The first light-hole miniband of a GaAs/AlGaAs superlattice with three layers in 10 nm

At zero in-plane momentum, a light hole's envelope u(z) has H = −(d/dz) p (d/dz) + V, with p = (38.1/m) meV nm² for a relative mass m. These model layers repeat without end:

layer | material | d (nm) | V (meV) | m
1 | Al0.2Ga0.8As | 2 | 100 | 0.11
2 | GaAs | 4 | 0 | 0.09
3 | Al0.1Ga0.9As | 4 | 50 | 0.1

Enclose miniband 1 for all Bloch vectors, in meV.

All bounds are rounded outwards (lower ones down, upper ones up). Widths, gaps and percentages come from the printed bounds.

A free (Neumann) cut lets u jump, so it can only lower the levels. A hard (Dirichlet) one forces u = 0, and can only raise them. Neither leaves any dependence on the Bloch vector. Cutting all three interfaces leaves boxes with levels V + p(jπ/d)², from j = 0 if free and j = 1 if hard. Here p ≈ 346.364, 423.33, 381.00 and pπ²/d² ≈ 854.62, 261.13, 235.02. Rounded outwards, the free levels start 0, 50 and the hard ones 262, 286.

Each level is certified by a count. A layer's solution with end values u and w gives ⟨H − E⟩ = a(u² + w²) − 2buw, where q = √(|E − V|/p), a = pq cot qd and b = pq/sin qd (hyperbolic if E < V). Adding these forms gives an exact Schur complement, a cyclic matrix in which neighbouring interfaces couple by −b (the last by +b if u is antiperiodic). So the levels below E number Σ ⌊qd/π⌋, over layers with E > V, plus that matrix's negative pivots (Wittrick–Williams).

By Floquet theory the bottom of miniband 1 is the first periodic level. At E = 34.2, with p and q unrounded in the later columns:

layer | E − V | q | qd | a | b
1 | −65.8 | 0.4359 | 0.872 | 214.98 | 153.05
2 | 34.2 | 0.2842 | 1.137 | 55.75 | 132.61
3 | −15.8 | 0.2036 | 0.815 | 115.44 | 85.48

From the interface before layer 1, the diagonal is 330.42, 270.73, 171.19 and the corner entry −85.48. These rounded entries have pivots 330, 200, 0.68, of the same signs as the exact ones, so the count is 0 + 0 = 0 and the bottom is above 34.2.

The top of miniband 1 is the first antiperiodic level. At E = 55.2:

layer | E − V | q | qd | a | b
1 | −44.8 | 0.3596 | 0.719 | 202.067 | 159.103
2 | 55.2 | 0.3611 | 1.444 | 19.425 | 154.095
3 | 5.2 | 0.1168 | 0.467 | 88.214 | 98.807

From the interface before layer 1, the diagonal is 290.281, 221.492, 107.639 and the corner entry 98.807. These rounded entries have pivots 290, 134, −0.37, of the same signs as the exact ones, so the count is 0 + 1 = 1 and the top is below 55.2.

Bisecting on the same count gives the levels for each choice of cut:

cut at | bottom ≥ | top ≤ | excess over the last row's width | time
every interface | 0 | 262 | 1155% | –
middle of layer 1 only | 31.9 | 59.9 | 34% | 42 ms on average
middle of layer 2 only | 33.0 | 96.0 | 202% | –
middle of layer 3 only | 31.9 | 61.6 | 42% | –
no cut | 34.28 | 55.15 | – | 27 ms

The free cut in layer 1 loses about 2.4 at the bottom. Adding γu² just after it and subtracting γu² just before it changes nothing in the uncut crystal, but makes the bound 33.68 at γ = 25, 34.28 at γ = 49 and 30.48 at γ = 99 meV nm. These γ are chosen from the uncut crystal's edge state, as about half, once and twice its p(du/dz)/u ≈ 49.4 there.

With no cut, the bottom is also at most 34.29 and the top at least 55.14, so the width lies in [20.85, 20.87]. Miniband 2 starts in [98.82, 98.83], so the gap above lies in [43.67, 43.69].